Effective mass along ∇x from the ground state's density, in a tetragonal lattice with space group P42₁2

In the infinite continuum, H = −∇² + (∇²√ρ)/√ρ has ground state √ρ, where

ρ = 1 + 0.2 C₁ + 0.25 C₂ − 0.4 C₃
C₁ = cos z
C₂ = cos x sin z − cos y sin z
C₃ = sin 2x sin y + sin x sin 2y

The coordinates are the phases of the reciprocal basis vectors, in which ∇² = ∂x² + ∂y² + 1.5∂z². For small k along ∇x the lowest band is φ|k|². Bound φ = m/m*, which is also a mean-field condensate's superfluid fraction at this density.

Bounds are rounded outwards (lower ones down, upper ones up). Percentages come from the printed numbers.

For periodic u, the state √ρ exp(iκ(x + u)) has energy κ²J, where J = ⟨ρ|∇(x + u)|²⟩ is a mean over the cell. The best u is exact to order κ², so φ = min J. Subdividing the cell proves 0.18 ≤ ρ ≤ 1.82, so φ ≥ 0.18. By Cauchy–Schwarz, any conserved current also gives a lower bound. A uniform one gives φ ≥ 1/⟨1/ρ⟩ ≥ 0.83, and straight streamlines (Leggett) the mean of each line's harmonic mean, φ ≥ 0.88. At fixed x, ρ averages to 1, so no u(x) improves on φ ≤ 1.

Any u has a residual r = ∇·ρ∇(x + u), and correcting it would lower J by exactly ⟨r (−∇·ρ∇)⁻¹ r⟩. Replacing ρ there by its extremes puts the minimum between J − R/0.18 and J − R/1.82, where R = ⟨r (−∇²)⁻¹ r⟩. These 21 waves are needed, with −∇²f = tf:

wave | t | mean square
f₁ = sin x sin z | 2.5 | 1/4
f₂ = cos 2x sin y | 5 | 1/4
f₃ = cos x sin 2y | 5 | 1/4
f₄ = sin x cos y | 2 | 1/4
f₅ = cos x sin y sin z | 3.5 | 1/8
f₆ = sin 2x | 4 | 1/2
f₇ = sin 2y sin z | 5.5 | 1/4
f₈ = cos 2x sin y cos z | 6.5 | 1/8
f₉ = cos x sin 2y cos z | 6.5 | 1/8
f₁₀ = sin x sin 2z | 7 | 1/4
f₁₁ = sin x cos y cos 2z | 8 | 1/8
f₁₂ = cos 2x sin 2y sin z | 9.5 | 1/8
f₁₃ = sin 3x cos y | 10 | 1/4
f₁₄ = sin 2x cos 2z | 10 | 1/4
f₁₅ = sin x cos 3y | 10 | 1/4
f₁₆ = cos 3x sin y sin z | 11.5 | 1/8
f₁₇ = cos x sin 3y sin z | 11.5 | 1/8
f₁₈ = sin 4x | 16 | 1/2
f₁₉ = sin 3x cos 3y | 18 | 1/4
f₂₀ = sin 4x cos 2y | 20 | 1/4
f₂₁ = sin 2x cos 4y | 20 | 1/4

∇x·∇C₁ = 0, ∇x·∇C₂ = −f₁ and ∇x·∇C₃ = 2 f₂ + f₃. So u = 0 has r = −0.25 f₁ − 0.8 f₂ − 0.4 f₃ and R = 0.25²×(1/4)/2.5 + 0.8²×(1/4)/5 + 0.4²×(1/4)/5 ≈ 0.04625, giving 0.743 ≤ φ ≤ 0.975, which gains nothing from below. Next vary u in f₁, f₂ and f₃.

−∇·(C₁∇f₁) = 2 f₁₀
−∇·(C₂∇f₁) = −(1/2) f₄ + (1/2) f₆ + 2 f₁₁ − (5/4) f₁₄
−∇·(C₃∇f₁) = (1/4) f₅ + (3/4) f₇ − (7/4) f₁₂ − (9/4) f₁₆
−∇·(C₁∇f₂) = 5 f₈
−∇·(C₂∇f₂) = (3/2) f₅ − 3 f₁₂ + (7/2) f₁₆
−∇·(C₃∇f₂) = −(1/4) f₄ + (5/4) f₁₃ + (5/4) f₁₅ + 2 f₁₈ − (9/4) f₁₉ − (5/2) f₂₀
−∇·(C₁∇f₃) = 5 f₉
−∇·(C₂∇f₃) = −(3/2) f₅ + 2 f₇ + 3 f₁₂ − (7/2) f₁₇
−∇·(C₃∇f₃) = (1/4) f₄ + (1/2) f₆ + (5/4) f₁₃ − (5/4) f₁₅ − (9/4) f₁₉ − (5/2) f₂₁

With coefficients c₁, c₂ and c₃, J = 1 + 0.125 c₁ + 0.4 c₂ + 0.2 c₃ + 0.625 c₁² + 1.25 c₂² + 1.25 c₃². Near its minimum, u = −0.1 f₁ − 0.16 f₂ − 0.08 f₃ has J ≈ 0.9538 and
r = −0.0045 f₄ + 0.02 f₅ − 0.0035 f₆ + 0.01 f₇ + 0.16 f₈ + 0.08 f₉ + 0.04 f₁₀ + 0.05 f₁₁ + 0.01 f₁₂ − 0.12 f₁₃ − 0.03125 f₁₄ − 0.04 f₁₅ + 0.23 f₁₆ − 0.07 f₁₇ − 0.128 f₁₈ + 0.216 f₁₉ + 0.16 f₂₀ + 0.08 f₂₁.
Then R ≈ 0.00335 (its largest parts being 19% from f₁₉, 17% from f₁₆ and 15% from f₁₈), so 0.935 ≤ φ ≤ 0.952. The best u has the symmetry of ∇x·∇ρ, and all such waves up to a cutoff give:

symmetrized waves in u | J ≤ | φ ≥ | φ ≤ | width/(1 − φ) | time
9 with t ≤ 5 | 0.954 | 0.935 | 0.952 | 34% | 2 ms
20 with t ≤ 8 | 0.954 | 0.937 | 0.952 | 30% | 1 ms
47 with t ≤ 14.5 | 0.9519 | 0.9419 | 0.9509 | 18% | 2 ms
104 with t ≤ 25 | 0.9499 | 0.9485 | 0.9498 | 2.6% | 4 ms
230 with t ≤ 41.5 | 0.94959 | 0.94934 | 0.94957 | 0.46% | 7 ms
420 with t ≤ 63 | 0.949539 | 0.949487 | 0.949534 | 0.093% | 16 ms

So 1.053148 ≤ m*/m ≤ 1.053201. Second order in ρ − 1 gives 1 − 0.04625, which is provably too high, by about 8.4% of 1 − φ. Along ∇z, φ lies in [0.9589, 0.9590], so that direction is lighter.

Changing the modulation gives:

ρ | second order | certified φ
1 + 0.1 C₁ + 0.125 C₂ − 0.2 C₃ | 0.9884 | [0.9882, 0.9883]
1 + 0.25 C₂ − 0.4 C₃ | 0.9538 | [0.9505, 0.9507]
1 + 0.2 C₁ − 0.4 C₃ | 0.9600 | [0.9566, 0.9568]
1 + 0.2 C₁ + 0.25 C₂ | 0.9938 | [0.9935, 0.9936]